A wire network of nine cells at flux 1/4 per square

· · · 1 2 3
4 5 6 7 8 ·
4 5 7 7 9 ·

Equal digits mark the unit squares of one cell, and thin wires follow the cells' outlines. With f = 1/4 flux quanta per square, bound the lowest eigenvalue λ of (−i d/ds − a)², where a is the vector potential along a wire and junctions are Kirchhoff. In a superconductor, λ sets the Little–Parks shift of Tc.

Bounds are rounded outwards (lower ones down, upper ones up). Percentages come from the printed bounds.

From the picture's lower left corner, the junctions are at A(4, 3), B(5, 3), C(1, 2), D(2, 2), E(3, 2), F(4, 2), G(5, 2), H(2, 1), I(4, 1), J(5, 1), K(1, 0), L(2, 0), M(4, 0). A ring of length P whose flux is δ from an integer costs at least (2πδ/P)². Share out each wire's kinetic energy among rings:

cells enclosed | wires | P | flux | level | share | share×level ≥
3 | BG BG′ | 4 | 1/4 | π²/64 | 1/4 | 0.0385
4 | CK CK′ | 6 | 1/2 | π²/36 | 1/2 | 0.1370
5 | CD CK DH HL KL | 6 | 1/2 | π²/36 | 1/4 | 0.0685
6 | DE DH EH | 4 | 1/4 | π²/64 | 1/2 | 0.0771
9 | IJ IM JM | 4 | 1/4 | π²/64 | 1/2 | 0.0771
1, 2 | AB AE BG EF FG | 6 | 1/2 | π²/36 | 1/4 | 0.0685
2, 3 | AB AF BG′ FG | 6 | 1/2 | π²/36 | 1/4 | 0.0685
2, 8 | AB AF BG FI GJ IJ | 6 | 1/2 | π²/36 | 1/4 | 0.0685
5, 6, 7 | CD CK DE EF FI IM KL LM | 10 | 3/2 | π²/100 | 1/4 | 0.0246
1, 2, 7, 8 | AB AE BG EH GJ HL IJ IM LM | 12 | 3/2 | π²/144 | 1/4 | 0.0171
1, 7, 8, 9 | AE AF EH FG GJ HL JM LM | 12 | 3/2 | π²/144 | 1/4 | 0.0171
6, 7, 8, 9 | DE DH EF FG GJ HL JM LM | 10 | 3/2 | π²/100 | 1/4 | 0.0246

No wire's shares may exceed 1 in all, and each wire collects share×level from every ring through it. The phase θ is for later.

wire | cells beside it | ℓ | θ = 2πf∫x dy | share used | cost per probability
AB | 2 | 1 | 0 | 1 | 0.0685 + 0.0685 + 0.0685 + 0.0171 = 0.2226
AE | 1 | 2 | −3π/2 | 3/4 | 0.0685 + 0.0171 + 0.0171 = 0.1027
AF | 1, 2 | 1 | −2π | 3/4 | 0.0685 + 0.0685 + 0.0171 = 0.1541
BG | 2, 3 | 1 | −5π/2 | 1 | 0.0385 + 0.0685 + 0.0685 + 0.0171 = 0.1926
BG′ | 3 | 3 | −3π | 1/2 | 0.0385 + 0.0685 = 0.1070
CD | 5 | 1 | 0 | 1/2 | 0.0685 + 0.0246 = 0.0931
CK | 4, 5 | 2 | −π | 1 | 0.1370 + 0.0685 + 0.0246 = 0.2301
CK′ | 4 | 4 | 0 | 1/2 | 0.1370
DE | 6 | 1 | 0 | 1 | 0.0771 + 0.0246 + 0.0246 = 0.1263
DH | 5, 6 | 1 | −π | 1 | 0.0685 + 0.0771 + 0.0246 = 0.1702
EF | 1, 7 | 1 | 0 | 3/4 | 0.0685 + 0.0246 + 0.0246 = 0.1177
EH | 6, 7 | 2 | −3π/2 | 1 | 0.0771 + 0.0171 + 0.0171 = 0.1113
FG | 2, 8 | 1 | 0 | 1 | 0.0685 + 0.0685 + 0.0171 + 0.0246 = 0.1787
FI | 7, 8 | 1 | −2π | 1/2 | 0.0685 + 0.0246 = 0.0931
GJ | 8 | 1 | −5π/2 | 1 | 0.0685 + 0.0171 + 0.0171 + 0.0246 = 0.1273
HL | 5, 7 | 1 | −π | 1 | 0.0685 + 0.0171 + 0.0171 + 0.0246 = 0.1273
IJ | 8, 9 | 1 | 0 | 1 | 0.0771 + 0.0685 + 0.0171 = 0.1627
IM | 7, 9 | 1 | −2π | 1 | 0.0771 + 0.0246 + 0.0171 = 0.1188
JM | 9 | 2 | −5π/2 | 1 | 0.0771 + 0.0171 + 0.0246 = 0.1188
KL | 5 | 1 | 0 | 1/2 | 0.0685 + 0.0246 = 0.0931
LM | 7 | 2 | 0 | 1 | 0.0246 + 0.0171 + 0.0171 + 0.0246 = 0.0834

The cheapest wire bounds the whole, so λ ≥ 0.0834, set by LM. From above, London's trial state has constant modulus. If its phase winds (0, 0, 0, 0, 1, 0, 1, 0, 0) times around the cells, its loop currents 2πj obey Kirchhoff's equations, with lengths as resistances and winding − flux as the source:

4j₁ − j₂ − j₇ = −1/4
−j₁ + 4j₂ − j₃ − j₈ = −1/4
−j₂ + 4j₃ = −1/4
6j₄ − 2j₅ = −1/2
−2j₄ + 6j₅ − j₆ − j₇ = 1 − 1/2
−j₅ + 4j₆ − 2j₇ = −1/4
−j₁ − j₅ − 2j₆ + 8j₇ − j₈ − j₉ = 1 − 3/4
−j₂ − j₇ + 4j₈ − j₉ = −1/4
−j₇ − j₈ + 4j₉ = −1/4

Thus j ≈ (−0.1036, −0.1452, −0.0988, −0.0675, 0.0476, −0.0603, −0.0193, −0.1285, −0.0995), and Σj×(right side) ≈ 0.2117. Times 4π², over the total length 31, this gives λ ≤ 0.2696. The windings (0, 1, 0, 0, 1, 0, 1, 0, 0) give the next-lowest value, 0.3010.

Solving on each wire gives an exact count. The levels below k² number Σ⌊kℓ/π⌋ plus the negative pivots of the Hermitian matrix with diagonal Σ cot kℓ and off-diagonals −Σexp(iθ)/sin kℓ.

Here every kℓ is below π, so only the pivots count.

k | pivots, A to M | count
0.4464 | 4.98, 3.34, 2.68, 4.26, 4.09, 5.47, 3.90, 2.72, 5.04, 2.67, 2.62, 1.18, 0.0033 | 0
0.4465 | 4.98, 3.34, 2.68, 4.26, 4.09, 5.47, 3.89, 2.71, 5.04, 2.67, 2.62, 1.17, −0.00093 | 1

The count gives 0.199272 ≤ λ ≤ 0.199363. The rings reach 42% of that upper bound, and London's exceeds it by 35%.

The three methods at this and other fields:

flux f | rings' bound, best shares | λ | London's bound | windings
1/12 | 0.0348 | 0.0781 to 0.0782 | 0.0927 | (0, 0, 0, 0, 0, 0, 0, 0, 0)
1/6 | 0.0764 | 0.154 to 0.155 | 0.171 | (0, 0, 0, 0, 0, 0, 1, 0, 0)
1/4 | 0.0869 | 0.199272 to 0.199363 | 0.270 | (0, 0, 0, 0, 1, 0, 1, 0, 0)
1/3 | 0.0516 | 0.213 to 0.214 | 0.337 | (0, 1, 0, 1, 1, 0, 1, 0, 0)
5/12 | 0.0529 | 0.127 to 0.128 | 0.358 | (0, 1, 0, 1, 1, 0, 2, 0, 0)
1/2 | 0.0502 | 0.0930 to 0.0931 | 0.382 | (0, 1, 0, 1, 1, 0, 2, 0, 1)